Thermal correlation of the spin-½ XY antiferromagnet on the pyrochlore lattice at T = 6

The infinite pyrochlore lattice has sites A, B, C and D in each cell (x,y,z). The bonds are A–B, A–B(−1,0,0), A–C, A–C(0,−1,0), A–D, A–D(0,0,−1), B–C, B–C(1,−1,0), B–D, B–D(1,0,−1), C–D, C–D(0,1,−1) and their translates, where a bare letter means cell 0. Each site has Pauli matrices X, Y, Z, and H is the sum of XᵢXⱼ + YᵢYⱼ over bonds. Bound ⟨X₁X₂⟩, where spin 1 is on A and spin 2 is on B, in any equilibrium state at temperature T = 6 that has all of H's symmetries.

Bounds are rounded outwards (lower ones down, upper ones up), unless marked "about". Gaps come from the printed numbers.

In equilibrium no local operator a can lower the free energy, which gives the energy–entropy balance ⟨a†[H,a]⟩/T ≥ ⟨a†a⟩ ln(⟨a†a⟩/⟨aa†⟩). The right side is convex, and so at least its tangent (1 + t)⟨a†a⟩ − c⟨aa†⟩ whenever c ≥ eᵗ.

Number the nearby sites 3 = B(−1,0,0), 4 = C, 5 = C(0,−1,0), 6 = D, 7 = D(0,0,−1), 8 = A(1,0,0), 9 = C(1,−1,0), 10 = D(1,0,−1). Then [H, X₁] = −2iZ₁Y₂ − 2iZ₁Y₃ − 2iZ₁Y₄ − 2iZ₁Y₅ − 2iZ₁Y₆ − 2iZ₁Y₇ and [H, Z₁] = −2iY₁X₂ + 2iX₁Y₂ − 2iY₁X₃ + 2iX₁Y₃ − 2iY₁X₄ + 2iX₁Y₄ − 2iY₁X₅ + 2iX₁Y₅ − 2iY₁X₆ + 2iX₁Y₆ − 2iY₁X₇ + 2iX₁Y₇, and so on. Symmetry, with complex conjugation, reduces the averages needed below to m₁ = ⟨X₁X₂⟩, m₂ = ⟨Z₁Z₂⟩, m₃ = ⟨X₂X₃⟩ and m₄ = ⟨X₂X₅⟩. Each inequality is scaled to whole numbers.

For a lower bound:
The positive operator (1 + X₂X₄)(1 + X₁X₄) gives 1 + 3m₁ ≥ 0.
So m₁ ≥ −1/3.

For an upper bound:
a = X₁X₂ + Y₁Y₂ + Z₁Z₂ has ⟨a†a⟩ = 3 − 4m₁ − 2m₂, ⟨aa†⟩ = 3 − 4m₁ − 2m₂ and ⟨a†[H,a]⟩ = −48m₁ + 16m₃ + 32m₄, and with t = 0, c = 1 gives −3m₁ + m₃ + 2m₄ ≥ 0.
a = X₂ − X₁ + iY₁Z₂ − iZ₁Y₂ has ⟨a†a⟩ = 4 + 4m₂, ⟨aa†⟩ = 4 − 8m₁ − 4m₂ and ⟨a†[H,a]⟩ = −8 − 80m₁ − 8m₂, and with t = −1/8, c = 23/26 gives −101 − 1592m₁ − 653m₂ ≥ 0.
a = Z₂ + iX₁Y₂ − iY₁X₂ − Z₁ has ⟨a†a⟩ = 4 + 8m₁ − 4m₂, ⟨aa†⟩ = 4 − 8m₁ − 4m₂ and ⟨a†[H,a]⟩ = −16 − 144m₁ + 16m₂ − 16m₃ − 32m₄, and with t = −1/8, c = 23/26 gives −205 − 2970m₁ + 205m₂ − 208m₃ − 416m₄ ≥ 0.
Added with weights 586, 1, 3, these make −716 − 12260m₁ − 38m₂ − 38m₃ − 76m₄ ≥ 0. As no m exceeds 1 in size, m₁ ≤ −141/3065, about −0.046.

Imposing this for every a on k connected sites, at 12 equally spaced t up to ±1.375, with stationarity and positive density matrices on k + 1 sites, is a semidefinite program. Gaps are relative to the size of a 14-site cluster's uncertified −0.11.
k | shapes of k sites | unknown averages | m₁ ≥ | m₁ ≤ | gap | time
1 | 1 | 2 | −1.000 | 0.002 | 911% | 0.06 s
2 | 1 | 6 | −0.334 | −0.057 | 252% | 0.1 s
3 | 3 | 75 | −0.246 | −0.068 | 162% | 2 s

At k = 3, the range is [−0.334, 0.636] without the balance inequalities, [−0.334, −0.068] with only the negative t, [−0.246, −0.061] with only the positive t, and [−0.271, −0.066] with four t up to ±1.125. Leaving out stationarity changes neither end by as much as 0.001. At other temperatures, with the t spaced to suit, it is [−0.048, −0.031] at T = 24, [−0.112, −0.049] at T = 12, [−0.325, −0.084] at T = 3 and [−0.334, −0.094] at T = 3/2.